Partition function of an Ising spin glass on a wheel of 11 spokes

Spins σ = ±1 on sites a to l have H = −ΣJσσ′ over 22 bonds.
J = 1: ad, ag, al, bc, bl, de
J = −1: ae, ai, cd, ef, hi, jk
J = 2: ab, aj, ak, fg, ij
J = −2: ac, af, ah, gh, kl
Bound ln Z at kT = 2.

Bounds are rounded outwards (lower ones down, upper ones up), and the gaps between them come from the printed numbers.

As a trial state, keep only the tree ab, ac, ah, aj, bl, cd, de, ef, gh, ij, kl. Correlations multiply along it, with t₁ = tanh(1/2) = 0.4621 and t₂ = tanh(1) = 0.7616, so the other bonds' J⟨σσ⟩ are: ad via c, t₁t₂; ae via cd, −t₁²t₂; af via cde, 2t₁³t₂; ag via h, t₂²; ai via j, −t₂²; ak via bl, −2t₁t₂²; al via b, t₁t₂; bc via a, −t₂²; fg via edcah, −2t₁³t₂³; hi via aj, t₂³; jk via abl, t₁t₂³. Gibbs–Bogoliubov adds (2t₁t₂ − t₂² − t₁²t₂ − 2t₁t₂² + t₂³ + 2t₁³t₂ + t₁t₂³ − 2t₁³t₂³)/T to 12 ln 2 + 7 ln cosh(1) + 4 ln cosh(1/2), so ln Z ≥ 11.901. Retuning the tree's correlations gives 12.066, with cd moving most, to −0.65.

If a random tree contains each bond with probability ρ, then H is the mean of tree models with couplings J/ρ, and convexity bounds ln Z from above. With the two trees
ab, ac, ad, af, ah, ai, aj, ak, al, de, fg
ae, ag, bc, bl, cd, ef, gh, hi, ij, jk, kl
equally likely, ln Z ≤ 12 ln 2 + 5 ln cosh(2) + 6 ln cosh(1) ≤ 17.546. Weighting all spanning trees by Π|J| makes ρ = |J| times the effective resistance: it runs from about 0.30 on ag to about 0.65 on ij. The unrounded values give 17.381.

Any n sites can hold Σρ ≤ n − 1, and within that limit the best ρ evens out |J|/ρ. Taking the densest part each time, and then contracting it, gives the bonds among a, b, c, f, g, h, i, j, k, l, with Σ|J| = 27 for nine tree bonds; then ad, ae, cd, de, ef, with Σ|J| = 5 for two tree bonds. So ln Z ≤ 12 ln 2 + 9 ln cosh(3/2) + 2 ln cosh(5/4) ≤ 17.289, whatever the signs.

Splitting Z by the relative signs of some spins merges them into one, which feels the sum of their fields. Each line bounds one branch's ln Z with its own best ρ, after any constant ΣJσσ′/T among the merged spins.
a = g: field 2b − 2c + d − e − 4h − i + 2j + 2k + l; 1/2 + 11 ln 2 + ln cosh(2) + 6 ln cosh(3/2) + 2 ln cosh(1) + ln cosh(1/2) ≤ 15.570
a = −g: field 2b − 2c + d − e − 4f − i + 2j + 2k + l; −1/2 + 11 ln 2 + ln cosh(2) + 6 ln cosh(17/12) + 2 ln cosh(5/4) + ln cosh(1/2) ≤ 14.526
a = g = k: field 2b − 2c + d − e − 4h − i + j − l; 3/2 + 10 ln 2 + ln cosh(2) + 4 ln cosh(5/4) + 3 ln cosh(1) + ln cosh(1/2) ≤ 13.72091
a = g = −k: field 2b − 2c + d − e − 4h − i + 3j + 3l; −1/2 + 10 ln 2 + ln cosh(2) + 2 ln cosh(7/4) + 3 ln cosh(3/2) + 2 ln cosh(1) + ln cosh(1/2) ≤ 13.48368
a = −g = k: field 2b − 2c + d − e − 4f − i + j − l; 1/2 + 10 ln 2 + ln cosh(2) + 4 ln cosh(5/4) + 3 ln cosh(1) + ln cosh(1/2) ≤ 12.72091
a = −g = −k: field 2b − 2c + d − e − 4f − i + 3j + 3l; −3/2 + 10 ln 2 + ln cosh(2) + 5 ln cosh(3/2) + 2 ln cosh(5/4) + ln cosh(1/2) ≤ 12.42528
The table sums Z over these branches and those of further splits, giving each its own retuned tree for the lower bound. The spins are picked greedily for the upper bound, in an untimed search. Gaps are relative to ln Z − 12 ln 2, which by enumeration is 4.231.
spins merged | ln Z ≥ | ln Z ≤ | gap | time
ag | 12.263 | 15.872 | 85% | 0.1 s
agk | 12.369 | 14.609 | 53% | 0.2 s
agkb | 12.447 | 13.744 | 31% | 0.3 s
agkbi | 12.463 | 13.030 | 13% | 0.5 s
agkbie | 12.541 | 12.568 | 0.64% | 0.5 s
agkbiec | 12.549 | 12.550 | 0.024% | 0.2 s

Of eleven rings of 3 bonds, abc, ade, aef, afg, ahi, aij, ajk and akl are frustrated; of eleven rings of 4 bonds, abcd, ablk, acbl, acde, afgh and aghi are frustrated. Enumeration gives the levels −18 (×4), −16 (×22), −14 (×68), −12 (×128), … and ln Z = 12.549. Bethe's choice ρ = 1 gives 14.097, which the bounds already show to be too high. At other temperatures, without branching, ln Z is bounded as follows.
T | tree ≥ | exact | reweighted ≤
8 | 8.59 | 8.69 | 9.04
4 | 9.35 | 9.64 | 11.01
1 | 19.88 | 20.15 | 32.73
1/2 | 37.45 | 37.49 | 64.70